Testing eleven moments of four fermion modes

The c are fermion operators, and n = c†c. Does any state have these means?
  (a) ⟨n₂⟩ = 0.9, ⟨n₃⟩ = 0.2, ⟨n₄⟩ = 0.26, ⟨n₁n₂⟩ = 0.74, ⟨n₂n₃⟩ = 0.06, ⟨n₃n₄⟩ = 0, ⟨c†₂c₃⟩ = −0.14, ⟨n₂c†₁c₃⟩ = −0.08, ⟨n₃c†₁c₂⟩ = 0.02, ⟨n₄c†₁c₂⟩ = −0.2, ⟨n₄c†₂c₃⟩ = 0.2
  (b) ⟨n₂⟩ = 0.76, ⟨n₃⟩ = 0.24, ⟨n₄⟩ = 0.56, ⟨n₁n₂⟩ = 0.36, ⟨n₂n₃⟩ = 0.04, ⟨n₃n₄⟩ = 0.16, ⟨c†₂c₃⟩ = 0.12, ⟨n₂c†₁c₃⟩ = −0.12, ⟨n₃c†₁c₂⟩ = −0.24, ⟨n₄c†₁c₂⟩ = −0.32, ⟨n₄c†₂c₃⟩ = 0.34
  (c) ⟨n₂⟩ = 0.6, ⟨n₃⟩ = 0.1, ⟨n₄⟩ = 1, ⟨n₁n₂⟩ = 0.05, ⟨n₂n₃⟩ = 0.05, ⟨n₃n₄⟩ = 0.05, ⟨c†₂c₃⟩ = 0.2, ⟨n₂c†₁c₃⟩ = 0.15, ⟨n₃c†₁c₂⟩ = 0.1, ⟨n₄c†₁c₂⟩ = 0.2, ⟨n₄c†₂c₃⟩ = 0.1
  (d) ⟨n₂⟩ = 0.45, ⟨n₃⟩ = 0.3, ⟨n₄⟩ = 0.55, ⟨n₁n₂⟩ = 0.2, ⟨n₂n₃⟩ = 0.2, ⟨n₃n₄⟩ = 0.05, ⟨c†₂c₃⟩ = −0.15, ⟨n₂c†₁c₃⟩ = −0.2, ⟨n₃c†₁c₂⟩ = −0.1, ⟨n₄c†₁c₂⟩ = 0.15, ⟨n₄c†₂c₃⟩ = −0.05

(a) For A = x₁·c†₁c₂ + x₂·c†₃c₂ + x₃·n₃ + x₄·n₄ with real x, every state has ⟨A†A⟩ = xᵀMx ≥ 0 (the G condition). Here Mᵢⱼ is the real part of ⟨Oᵢ†Oⱼ⟩, for the operators O in A. The given means are real, so the adjoint of each operator has the same mean:
  M₁₁ = ⟨n₂⟩ − ⟨n₁n₂⟩; M₁₂ = −⟨n₂c†₁c₃⟩; M₁₃ = ⟨n₃c†₁c₂⟩; M₁₄ = ⟨n₄c†₁c₂⟩
  M₂₂ = ⟨n₂⟩ − ⟨n₂n₃⟩; M₂₃ = ⟨c†₂c₃⟩; M₂₄ = ⟨n₄c†₂c₃⟩
  M₃₃ = ⟨n₃⟩; M₃₄ = ⟨n₃n₄⟩
  M₄₄ = ⟨n₄⟩
With the given numbers, M = [[0.16, 0.08, 0.02, −0.2], [0.08, 0.84, −0.14, 0.2], [0.02, −0.14, 0.2, 0], [−0.2, 0.2, 0, 0.26]]. No principal 2 × 2 minor is negative. Completing squares,
  50xᵀMx = (1/10)(x₁ − 7x₂ + 10x₃)² + (1/13)(−10x₁ + 10x₂ + 13x₄)² + (3/130)(3x₁ + 179x₂)² − 710x₂².

The squared forms are independent, so a negative coefficient makes xᵀMx negative for some x, and no state has these means. For example, A = −n₃ + 2n₄ + 2c†₁c₂ − c†₃c₂ demands 5⟨n₂⟩ + ⟨n₃⟩ + 4⟨n₄⟩ + 2⟨c†₂c₃⟩ − 4⟨n₁n₂⟩ − ⟨n₂n₃⟩ − 4⟨n₃n₄⟩ + 4⟨n₂c†₁c₃⟩ − 4⟨n₃c†₁c₂⟩ + 8⟨n₄c†₁c₂⟩ − 4⟨n₄c†₂c₃⟩ ≥ 0, but 5·0.9 + 0.2 + 4·0.26 + 2·(−0.14) − 4·0.74 − 0.06 + 4·(−0.08) − 4·0.02 + 8·(−0.2) − 4·0.2 = −0.36.

(b) With the given numbers, M = [[0.4, 0.12, −0.24, −0.32], [0.12, 0.72, 0.12, 0.34], [−0.24, 0.12, 0.24, 0.16], [−0.32, 0.34, 0.16, 0.56]]. Completing squares,
  50xᵀMx = (1/3)(−6x₁ + 3x₂ + 6x₃ + 4x₄)² + 2(2x₁ + 3x₂ − 2x₄)² + (5/3)(3x₂ + 5x₄)² − 27x₄².

No state has these means: A = n₃ + n₄ + c†₁c₂ − c†₃c₂ demands 2⟨n₂⟩ + ⟨n₃⟩ + ⟨n₄⟩ − 2⟨c†₂c₃⟩ − ⟨n₁n₂⟩ − ⟨n₂n₃⟩ + 2⟨n₃n₄⟩ + 2⟨n₂c†₁c₃⟩ + 2⟨n₃c†₁c₂⟩ + 2⟨n₄c†₁c₂⟩ − 2⟨n₄c†₂c₃⟩ ≥ 0, but 2·0.76 + 0.24 + 0.56 − 2·0.12 − 0.36 − 0.04 + 2·0.16 + 2·(−0.12) + 2·(−0.24) + 2·(−0.32) − 2·0.34 = −0.04.

(c) With the given numbers, M = [[0.55, −0.15, 0.1, 0.2], [−0.15, 0.55, 0.2, 0.1], [0.1, 0.2, 0.1, 0.05], [0.2, 0.1, 0.05, 1]]. Completing squares,
  20xᵀMx = (1/2)(2x₁ + 4x₂ + 2x₃ + x₄)² + (1/3)(−7x₁ + 3x₂)² + (3/26)(2x₁ + 13x₄)² − (304/39)x₁².

No state has these means: A = −3n₃ + c†₁c₂ + c†₃c₂ demands 2⟨n₂⟩ + 9⟨n₃⟩ − 6⟨c†₂c₃⟩ − ⟨n₁n₂⟩ − ⟨n₂n₃⟩ − 2⟨n₂c†₁c₃⟩ − 6⟨n₃c†₁c₂⟩ ≥ 0, but 2·0.6 + 9·0.1 − 6·0.2 − 0.05 − 0.05 − 2·0.15 − 6·0.1 = −0.1.

(d) With the given numbers, M = [[0.25, 0.2, −0.1, 0.15], [0.2, 0.25, −0.15, −0.05], [−0.1, −0.15, 0.3, 0.05], [0.15, −0.05, 0.05, 0.55]]. Completing squares,
  20xᵀMx = (1/5)(5x₁ + 4x₂ − 2x₃ + 3x₄)² + (1/45)(9x₂ − 7x₃ − 17x₄)² + (1/225)(−4x₃ + 25x₄)² + (101/25)x₃².

No square has a negative coefficient, which proves nothing by itself. But the means are those of −2|1100⟩ + |1010⟩ + 3|1001⟩ − 2|0110⟩ + |0101⟩ − |0011⟩ (created in the order of the modes), of squared norm 20.